Frustrating spins 5/2 on a tetrahedron with a dangling site

All 5 sites have spin s = 5/2. H = Σ J Sᵢ·Sⱼ over 7 bonds:
J = 4 on 1–3, 1–4, 2–3, 2–4
J = 1 on 4–5
J = x on 1–2, 3–4
As x rises from 0, bound the first point x* at which the ground state's total spin changes.

Bounds are rounded outwards (lower ones down, upper ones up), and the intercepts and slopes of the states' lines are rounded up.

Write H = A + xB. For x ≤ 0, Lieb–Mattis applies to the sublattices {1,2,5} and {3,4}, of spins 3×5/2 = 15/2 and 2×5/2 = 5, so S = 5/2. Let E be the lowest energy with S = 5/2, and F that of the other 12 sectors. Certified diagonalization (<0.1 s) gives, at x = 0:
S | multiplets | energy ≥ | slope ⟨B⟩ ≤
1/2 | 45 | −110.162 | 12.445
3/2 | 84 | −118.032 | 12.458
5/2 | 111 | −123.668 | 12.476
7/2 | 120 | −117.490 | 12.452
9/2 | 115 | −108.136 | 12.445
11/2 | 100 | −95.118 | 12.444
The 7 sectors left out have energy ≥ −78.247.

Split B into solvable pieces:
  S₁·S₂ ≥ −(5/2)×(5/2 + 1) = −8.75
  S₃·S₄ ≥ −(5/2)×(5/2 + 1) = −8.75
So B ≥ −8.75 − 8.75 = −17.5. By Weyl, F ≥ −118.032 − 17.5x while E's state at x = 0 gives E ≤ −123.667 + 12.476x, so x* ≥ 5.635/29.976 ≥ 0.187.

E and F are concave, so they lie above their chords and below their states' lines ⟨A⟩ + x⟨B⟩. The spin holds while one of E's lines is under F's chords, and has changed once one of F's lines is under E's chords.
x = 2: E ≥ −98.746 with line −123.622 + 12.439x, and F ≥ −93.172 (S = 3/2) with line −117.938 + 12.384x.
  [0, 2] is safe: at worst, at 2, −98.744 < −93.172.

So S = 5/2 for every x up to 2, and x* is larger, if it exists. Classical spins start to cant near 4.00. Further diagonalization finds a ground state with S = 5/2 at x = 3, 5 and 10.